Two strictly correlated electrons in an exponential cloud with a Gaussian core

In continuous three-dimensional space, two electrons have a density ρ that is the sum of a part ∝ exp(−r²), holding 1, and a part ∝ exp(−0.4r), holding 1. Pairs at distance d repel with w = 1/d. V is the least mean repulsion of any plan, a joint distribution of the two positions with density ρ.

Bounds on the repulsion are rounded outwards (lower ones down, upper ones up). Gaps come from the printed numbers.

The distance is at most r₁ + r₂, with equality on opposite sides of the centre. Its mean is therefore at most ∫rρ ≈ 1·1.128 + 1·7.5 = 8.628, and as w is falling and convex, V ≥ w(∫rρ) ≥ 0.115. Placing the second electron at −r₁ gives V ≤ ∫ρ/(4r) ≤ 0.333. Convexity also makes it best to match small radii with large ones, since swapping partners brings two distances closer together whenever one pair has both larger radii. With N(r) the mean number within r, the optimal plan has N(r₁) = t and N(r₂) = 2 − t, for t uniform in (0, 1). The two radii meet at r = 1.99.

To bound its energy, cut t into K equal slices. Since w is convex, a pair's mean repulsion in a slice is at least w at its mean distance (Jensen), and at most the chord of w there, drawn across all distances that the positions' ranges allow (w at the least, if they are unbounded). For K = 5, with the chords from unrounded radii:
t | inner radius | outer radius | mean distance | repulsion ≥ | ≤
0 to 0.2 | 0 to 0.705 | 10.7 to ∞ | 0.511 + 14.3 | 0.0675 | 0.0935
0.2 to 0.4 | 0.705 to 0.958 | 7.76 to 10.7 | 0.835 + 9.10 | 0.1006 | 0.1033
0.4 to 0.6 | 0.958 to 1.20 | 5.71 to 7.76 | 1.08 + 6.70 | 0.1285 | 0.1314
0.6 to 0.8 | 1.20 to 1.48 | 3.84 to 5.71 | 1.332 + 4.782 | 0.1635 | 0.1689
0.8 to 1 | 1.48 to 1.99 | 1.99 to 3.84 | 1.697 + 2.820 | 0.2213 | 0.2364

Averaging over the slices, with the last upper bound standing for V in gap/V:
K | V ≥ | V ≤ | gap/V | time
1 | 0.115 | 0.502 | 281% | <0.01 s
2 | 0.130 | 0.188 | 42% | <0.01 s
5 | 0.13628 | 0.14670 | 7.6% | 0.01 s
20 | 0.13756 | 0.13853 | 0.70% | 0.04 s
100 | 0.137670 | 0.137754 | 0.061% | 0.2 s
500 | 0.1376787 | 0.1376880 | 0.0068% | 0.7 s

The dual certificate is the Kantorovich potential u, with u′(r) = w′(r + f), where f is the partner's radius, and u(∞) = 0. Then u(r₁) + u(r₂) − w(d) is greatest on the plan, where it equals 0.339, so V = ∫ρu − 0.339. Uncertified values:
r | N(r) | f | w(r + f) | u(r) | u(f)
0.24 | 0.010 | 21.0 | 0.047 | 0.338 | 0.047
0.42 | 0.051 | 15.7 | 0.062 | 0.338 | 0.063
0.63 | 0.151 | 11.78 | 0.081 | 0.337 | 0.083
0.84 | 0.302 | 9.01 | 0.102 | 0.335 | 0.105
1 | 0.436 | 7.36 | 0.120 | 0.333 | 0.125
1.2 | 0.602 | 5.69 | 0.145 | 0.330 | 0.154
1.4 | 0.749 | 4.33 | 0.175 | 0.324 | 0.189
1.7 | 0.909 | 2.67 | 0.229 | 0.312 | 0.255
2.3 | 1.052 | 1.806 | 0.244 | 0.276 | 0.306
4.8 | 1.302 | 1.33 | 0.163 | 0.175 | 0.327
7.8 | 1.603 | 0.954 | 0.114 | 0.119 | 0.334
12 | 1.857 | 0.616 | 0.079 | 0.081 | 0.337